A waveguide of width 5 with two bulges

x | 0 | 6 | 12 | 13 | 16 | 22 | 24 | 30 | 32
ceiling | 5 | 7 | 8 | 9 | 5 | 4 | 6 | 2 | 4
floor | 0 | 1 | 2 | 2 | 1 | 0 | −1 | −2 | −1

Two hard walls run straight between these heights, and level beyond them. Bound the eigenvalues λₙ of −∇² below the continuum.

Bounds are rounded outwards (lower ones down, upper ones up), and all levels with the potential V are rounded down. Gaps and percentages come from the printed numbers.

The continuum's edge is π²/25 = 0.3947842. A cross-section of width w costs at least V = π²/w², so the lowest level of −f″ + Vf is a lower bound. Trial states f(x) times the local transverse ground state instead see W = V + (π²(a² + ab + b²)/3 + (a − b)²/4)/w², where a and b are the floor's and ceiling's slopes. So every level of −f″ + Wf is an upper bound (Born–Huang).

x | w | a, b | Ww²
0 to 6 | 5 to 6 | 1/6, 1/3 | 115π²/108 + 1/144 = 10.52
6 to 12 | 6 | 1/6, 1/6 | 37π²/36 = 10.14
12 to 13 | 6 to 7 | 0, 1 | 4π²/3 + 1/4 = 13.41
13 to 16 | 7 to 4 | −1/3, −4/3 | 16π²/9 + 1/4 = 17.80
16 to 22 | 4 | −1/6, −1/6 | 37π²/36 = 10.14
22 to 24 | 4 to 7 | −1/2, 1 | 5π²/4 + 9/16 = 12.90
24 to 30 | 7 to 4 | −1/6, −2/3 | 43π²/36 + 1/16 = 11.85
30 to 32 | 4 to 5 | 1/2, 1 | 19π²/12 + 1/16 = 15.69

At the energy edge − κ², the solution that decays on the left starts with f′/f = κ. By Sturm, a level lies lower exactly if f has a node or ends with f′/f < −κ. In unit steps, integrate with each step's least V at κ = 0.32, and with its largest W at κ = 0.23. The integration carries unrounded values.

to x | w there | least V | f′/f | largest W | f′/f
1 | 31/6 | 0.370 | 0.301 | 0.421 | 0.251
2 | 16/3 | 0.347 | 0.274 | 0.394 | 0.242
3 | 11/2 | 0.326 | 0.242 | 0.370 | 0.218
4 | 17/3 | 0.307 | 0.207 | 0.348 | 0.183
5 | 35/6 | 0.290 | 0.170 | 0.327 | 0.143
6 | 6 | 0.274 | 0.129 | 0.309 | 0.096
7 | 6 | 0.274 | 0.098 | 0.282 | 0.031
8 | 6 | 0.274 | 0.073 | 0.282 | −0.029
9 | 6 | 0.274 | 0.051 | 0.282 | −0.093
10 | 6 | 0.274 | 0.031 | 0.282 | −0.171
11 | 6 | 0.274 | 0.012 | 0.282 | −0.281
12 | 6 | 0.274 | −0.006 | 0.282 | −0.481
13 | 7 | 0.201 | −0.101 | 0.372 | −0.859
14 | 6 | 0.201 | −0.217 | 0.494 | −3.913
15 | 5 | 0.274 | −0.301 | 0.712 | node
16 | 4 | 0.395 | −0.286 | 1.112 | –
17 | 4 | 0.617 | 0.010 | 0.634 | –
18 | 4 | 0.617 | 0.301 | 0.634 | –
19 | 4 | 0.617 | 0.467 | 0.634 | –
20 | 4 | 0.617 | 0.535 | 0.634 | –
21 | 4 | 0.617 | 0.558 | 0.634 | –
22 | 4 | 0.617 | 0.566 | 0.634 | –
23 | 11/2 | 0.326 | 0.384 | 0.806 | –
24 | 7 | 0.201 | 0.208 | 0.426 | –
25 | 13/2 | 0.201 | 0.094 | 0.281 | –
26 | 6 | 0.234 | 0.031 | 0.329 | –
27 | 11/2 | 0.274 | 0.012 | 0.392 | –
28 | 5 | 0.326 | 0.045 | 0.474 | –
29 | 9/2 | 0.395 | 0.138 | 0.585 | –
30 | 4 | 0.487 | 0.285 | 0.741 | –
31 | 9/2 | 0.487 | 0.369 | 0.981 | –
32 | 5 | 0.395 | 0.345 | 0.775 | –

The first ends above −0.32 with no node, so no level is below 0.2923. The second has a node, so λ₁ ≤ 0.3419. These and finer steps give these levels, where with V only the first is a bound:

step | levels with V | with W
1 | 0.2969, 0.3414, 0.3745 | 0.3375
1/4 | 0.3038, 0.3646, 0.3841 | 0.3327
1/32 | 0.3059, 0.3723, 0.38695 | 0.3313

Cutting off a lead 1.5 widths down with a Robin wall of coefficient κ leaves a tail that costs at least its threshold minus κ². So λₙ is at least the smaller of that and the cut region's n-th level, which finite elements bound by Lehmann–Goerisch. The same functions, with tails that decay at the rate κ, give upper bounds. Binding is the edge minus the upper bound.

n | κ | lower | upper | binding/edge | gap/binding
1 | 0.2662 | 0.323894 | 0.323896 | 18.0% | 0.0028%

Neumann cuts at x = 0 and 32 leave level 2 at or above 0.4060, so exactly one level lies below the edge. Of the binding energy of λ₁, in steps of 1/32, V gives 125%, and W gives 90%. The stepped V also has two spurious levels.